Local energies for the quantum dimer model on a graph of twelve sites and 23 bonds

The bonds ⟨ij⟩ are 1–2, 1–3, 2–3, 2–4, 2–5, 3–5, 3–6, 3–7, 4–5, 4–8, 5–7, 5–8, 5–9, 6–7, 6–10, 7–9, 7–10, 7–11, 8–9, 9–11, 9–12, 10–11, 11–12. The states are the coverings of all sites by disjoint bonds. Each way of re-pairing two dimers has amplitude −t, and adds v to the energy of the covering that allows it. Enclose the lowest eigenvalue E₀ for
  (a) t = 2; v = −3
  (b) t = 3; v = 1

Bounds are rounded outwards (lower ones down, upper ones up). Percentages come from the rounded numbers as printed.

(a) No off-diagonal element is positive, so by Perron–Frobenius some ground state is nonnegative and has every symmetry. Up to the site permutation (1 12)(2 11)(3 9)(4 10)(5 7)(6 8), the amplitudes (with their weights) are ψ₁ on [1–2 3–5 4–8 6–7 9–12 10–11] (2), ψ₂ on [1–2 3–5 4–8 6–10 7–9 11–12] (1), ψ₃ on [1–2 3–5 4–8 6–10 7–11 9–12] (2), ψ₄ on [1–2 3–6 4–5 7–10 8–9 11–12] (1), ψ₅ on [1–2 3–6 4–8 5–7 9–12 10–11] (2), ψ₆ on [1–2 3–6 4–8 5–9 7–10 11–12] (2), ψ₇ on [1–2 3–7 4–8 5–9 6–10 11–12] (1), ψ₈ on [1–3 2–4 5–8 6–7 9–12 10–11] (1), ψ₉ on [1–3 2–4 5–8 6–10 7–11 9–12] (2), ψ₁₀ on [1–3 2–5 4–8 6–10 7–11 9–12] (1). The weight w counts the configurations that share an amplitude. H is symmetric for the squared norm Σ wψ², and ⟨H⟩ = Σ wψ(Hψ)/Σ wψ². On the amplitudes, H acts as
  (Hψ)₁ = −9ψ₁ − 2ψ₃ − 2ψ₅ − 2ψ₉
  (Hψ)₂ = −9ψ₂ − 4ψ₃ − 2ψ₇
  (Hψ)₃ = −2ψ₁ − 2ψ₂ − 9ψ₃ − 2ψ₁₀
  (Hψ)₄ = −6ψ₄ − 4ψ₆
  (Hψ)₅ = −2ψ₁ − 3ψ₅
  (Hψ)₆ = −2ψ₄ − 6ψ₆ − 2ψ₇
  (Hψ)₇ = −2ψ₂ − 4ψ₆ − 9ψ₇
  (Hψ)₈ = −6ψ₈ − 4ψ₉
  (Hψ)₉ = −2ψ₁ − 2ψ₈ − 9ψ₉ − 2ψ₁₀
  (Hψ)₁₀ = −4ψ₃ − 4ψ₉ − 12ψ₁₀
The row sums are −15, −15, −15, −10, −5, −10, −15, −10, −15, −20, so E₀ ≥ −20 (Gershgorin).

For any positive ψ, the lowest level is a weighted average of the entry-by-entry ratios Hψ/ψ, as the overlap of ψ with that nonnegative ground state shows. So the least ratio is a lower bound (Barta), while ⟨H⟩ is an upper bound. ψ = (2, 3, 3, 1, 1, 1, 2, 2, 3, 6) gives Hψ = (−32, −43, −49, −10, −7, −12, −28, −24, −47, −96), with ratios of about −16, −14.33, −16.33, −10, −7, −12, −14, −12, −15.67, −16. The least gives E₀ ≥ −49/3 ≥ −16.3334, and ⟨H⟩ = (−128 − 129 − 294 − 10 − 14 − 24 − 56 − 48 − 282 − 576)/(8 + 9 + 18 + 1 + 2 + 2 + 4 + 4 + 18 + 36) = −1561/102 ≤ −15.3039.

ψ = (6, 7, 10, 1, 1, 1, 3, 4, 9, 20) gives Hψ = (−94, −109, −156, −10, −15, −14, −45, −60, −141, −316), with ratios of about −15.67, −15.57, −15.6, −10, −15, −14, −15, −15, −15.67, −15.8. The least gives E₀ ≥ −79/5 = −15.8, and ⟨H⟩ = (−1128 − 763 − 3120 − 10 − 30 − 28 − 135 − 240 − 2538 − 6320)/(72 + 49 + 200 + 1 + 2 + 2 + 9 + 16 + 162 + 400) ≤ −15.6757.

Hence −15.8 ≤ E₀ ≤ −15.6757, a gap of 3.4% of the trial energy's depth below the best unsymmetrized configuration (at −12). Numerically (uncertified) E₀ ≈ −15.6869, so the lower bound has 91% of the slack.

(b) Now
  (Hψ)₁ = 3ψ₁ − 3ψ₃ − 3ψ₅ − 3ψ₉
  (Hψ)₂ = 3ψ₂ − 6ψ₃ − 3ψ₇
  (Hψ)₃ = −3ψ₁ − 3ψ₂ + 3ψ₃ − 3ψ₁₀
  (Hψ)₄ = 2ψ₄ − 6ψ₆
  (Hψ)₅ = −3ψ₁ + ψ₅
  (Hψ)₆ = −3ψ₄ + 2ψ₆ − 3ψ₇
  (Hψ)₇ = −3ψ₂ − 6ψ₆ + 3ψ₇
  (Hψ)₈ = 2ψ₈ − 6ψ₉
  (Hψ)₉ = −3ψ₁ − 3ψ₈ + 3ψ₉ − 3ψ₁₀
  (Hψ)₁₀ = −6ψ₃ − 6ψ₉ + 4ψ₁₀
The row sums are −6, −6, −6, −4, −2, −4, −6, −4, −6, −8, so E₀ ≥ −8.

ψ = (4, 5, 5, 2, 2, 2, 3, 4, 5, 6) gives Hψ = (−24, −24, −30, −8, −10, −11, −18, −22, −27, −36), with ratios −6, −4.8, −6, −4, −5, −5.5, −6, −5.5, −5.4, −6. The least gives E₀ ≥ −6, and ⟨H⟩ = (−192 − 120 − 300 − 16 − 40 − 44 − 54 − 88 − 270 − 216)/(32 + 25 + 50 + 4 + 8 + 8 + 9 + 16 + 50 + 36) = −670/119 ≤ −5.6302.

ψ = (12, 13, 15, 4, 6, 5, 8, 11, 14, 18) gives Hψ = (−69, −75, −84, −22, −30, −26, −45, −62, −81, −102), with ratios of about −5.75, −5.77, −5.6, −5.5, −5, −5.2, −5.625, −5.64, −5.79, −5.67. The least gives E₀ ≥ −81/14 ≥ −5.7858, and ⟨H⟩ = (−1656 − 975 − 2520 − 88 − 360 − 260 − 360 − 682 − 2268 − 1836)/(288 + 169 + 450 + 16 + 72 + 50 + 64 + 121 + 392 + 324) ≤ −5.6551.

Hence −5.7858 ≤ E₀ ≤ −5.6551, a gap of 2.0% of the trial energy's depth below the best unsymmetrized configuration (at 1). Numerically E₀ ≈ −5.6606, so the lower bound has 96% of the slack.